Band minimum with Raman-type spin–orbit coupling, in a square lattice with plane group p4

A spin-½ particle in the infinite plane has H = p² + 0.6 p₁σy + 0.2 σz + V, where p₁ and p₂ are the components of −i∇ along ∇x and across it (on the side of ∇y), and

V = 0.8 C₁ − 0.5 C₂ + 0.4 C₃
C₁ = cos x + cos y
C₂ = cos 2x + cos 2y
C₃ = cos(2x + y) + cos(x − 2y)

Lengths are in units of a/2π and energies of (2πħ/a)²/2m, for a square of side a. Reciprocal vectors G = (h, j) have integer entries, and |G|² = h² + j². Bound its least energy E₁ over all Bloch vectors. Γ is the point k = 0.

Bounds are rounded outwards (lower ones down, upper ones up), and squared distances are rounded up. Percentages come from the printed numbers.

Term by term, V ≥ v = −(0.8×2 + 0.5×2 + 0.4×2) = −3.4. First bound E₀, the least energy of p² + V, whose eigenfunction is positive and so fully symmetric.

function | t = p² | mean square
f₁ = 1 | 0 | 1
f₂ = cos x + cos y | 1 | 1
f₃ = cos x cos y | 2 | 1/4
f₄ = cos 2x + cos 2y | 4 | 1
f₅ = cos(2x + y) + cos(x − 2y) | 5 | 1
f₆ = cos(2x − y) + cos(x + 2y) | 5 | 1
f₇ = cos 2x cos 2y | 8 | 1/4
f₈ = cos 3x + cos 3y | 9 | 1
f₉ = cos(3x + y) + cos(x − 3y) | 10 | 1

C₁f₁ = f₂
C₂f₁ = f₄
C₃f₁ = f₅
Vf₁ = 0.8 f₂ − 0.5 f₄ + 0.4 f₅
C₁f₂ = f₁ + 2 f₃ + (1/2) f₄
C₂f₂ = (1/2) f₂ + (1/2) f₅ + (1/2) f₆ + (1/2) f₈
C₃f₂ = f₃ + (1/2) f₄ + f₇ + (1/2) f₉
Vf₂ = 0.8 f₁ − 0.25 f₂ + 2 f₃ + 0.6 f₄ − 0.25 f₅ − 0.25 f₆ + 0.4 f₇ − 0.25 f₈ + 0.2 f₉

Orthogonal to f₁ and f₂, p² + V ≥ t + v ≥ 2 − 3.4 = −1.4. So E = −1.912 is a lower bound if the Schur complement of p² + V − E on f₁ and f₂ is nonnegative. Each other function lowers that by at most the product of its couplings over t + v − E, which leaves [[a, b], [b, c]], with
a = 1.912 − 0.25/2.512 − 0.16/3.512 ≥ 1.7669
c = 2.662 − 1/0.512 − 0.36/2.512 − 0.125/3.512 − 0.04/6.512 − 0.0625/7.512 − 0.04/8.512 ≥ 0.5108
|b| = |0.8 + 0.3/2.512 + 0.1/3.512| ≤ 0.948
As a > 0 and ac ≥ b², E₀ ≥ −1.912. From above, f₁ + u f₂ has energy (1.6 u + 0.75 u²)/(1 + u²), and u = −0.64 gives E₀ ≤ −0.508. More functions give −0.9100 ≤ E₀ ≤ −0.9099.

Without V the least energy is min [p² − √(0.36 p² + 0.04)] = −0.2, so E₁ ≥ −3.600. Multiplying the minimizing spinor plane wave by that eigenfunction gives E₁ ≤ E₀ − 0.2 ≤ −1.109. Completing squares, H = (p₁ + 0.3σy)² + p₂² − 0.09 + 0.2σz + V. A gauge field, even a matrix one, can't bring the kinetic energy below that of the spinor's modulus, so this diamagnetic inequality gives E₁ ≥ E₀ − 0.09 − 0.2 ≥ −1.200. Or give a share s of p² to the spin terms and the rest to V, and add the two parts' least energies. These rows include the best of s = 0.1, 0.2, …, 0.9:

s | spin part ≥ | lattice part ≥ | E₁ ≥
0.1 | −0.912 | −0.997 | −1.909
0.3 | −0.334 | −1.209 | −1.543
0.5 | −0.236 | −1.485 | −1.721

V's symmetries that keep the two axes, with the spin turned to match, leave 1/2 of the zone, a quadrilateral with corners X = (0, 1/2), X′ = (0, −1/2), M = (1/2, 1/2) and M′ = (1/2, −1/2). Keep 218 spinor waves, and use H ≥ p² − 0.6 |p| − 3.6 on the rest, with |p| ≥ |G| − max |k|, in a Schur complement at energy 0.5, to get a lower matrix. Cut the domain into cells, and let μ be the lower matrix's least eigenvalue at k, which is at most the lowest band there. For any point c, μ − |k − c|² is concave in k, so its least value at the corners bounds the whole cell. With rounded entries, eight triangles give E₁ ≥ −1.245:

corners | μ there | c | squared distance to c | least difference
(0, 0), X′, (1/4, 0) | −1.174, −1.156, −1.174 | (0.12, −0.23) | 0.068, 0.088, 0.070 | −1.244
X, (0, 0), (1/4, 0) | −1.156, −1.174, −1.174 | (0.12, 0.23) | 0.088, 0.068, 0.070 | −1.244
X, M, (1/8, 1/4) | −1.156, −1.155, −1.165 | (0.25, 0.45) | 0.065, 0.065, 0.056 | −1.221
(1/8, −1/4), X′, M′ | −1.165, −1.156, −1.155 | (0.25, −0.45) | 0.056, 0.065, 0.065 | −1.221
(1/8, 1/4), M, (1/4, 0) | −1.165, −1.155, −1.174 | (0.37, 0.23) | 0.061, 0.090, 0.068 | −1.245
(1/4, 0), (1/8, −1/4), M′ | −1.174, −1.165, −1.155 | (0.37, −0.23) | 0.068, 0.061, 0.090 | −1.245
(1/4, 0), (1/2, 0), M′ | −1.174, −1.173, −1.155 | (0.37, −0.23) | 0.068, 0.070, 0.090 | −1.245
(1/4, 0), M, (1/2, 0) | −1.174, −1.155, −1.173 | (0.37, 0.23) | 0.068, 0.090, 0.070 | −1.245

Ritz's value at Γ gives E₁ ≤ −1.173932. The slack is the distance to the best upper bound, as a share of E₀ − E₁ ≈ 0.264. Now bisect the worst cell repeatedly, each half keeping its parent's bound if that is better. Here the corner values and distances aren't rounded.

method | E₁ ≥ | slack | time
diamagnetic | −1.200 | 9.9% | –
sharing, s = 0.3 | −1.543 | 140% | –
two triangles | −1.468 | 111% | 0.1 s
eight triangles | −1.243 | 26% | 0.7 s
30 triangles | −1.190 | 6.1% | 2.8 s
120 triangles | −1.1762 | 0.86% | 11 s
500 triangles | −1.173947 | 0.0057% | 39 s

So −1.173947 ≤ E₁ ≤ −1.173932. The spin terms gain between 1.31 and 1.33 times what they do without V. At other couplings:

spin–orbit terms times | E₀ − E₁ | without V | a near-best k
0.5 | [0.215, 0.216] | 0.200 | (0, 0)
1 | [0.263, 0.265] | 0.200 | (0, 0)
1.5 | [0.362, 0.363] | 0.252 | (0.50, 0)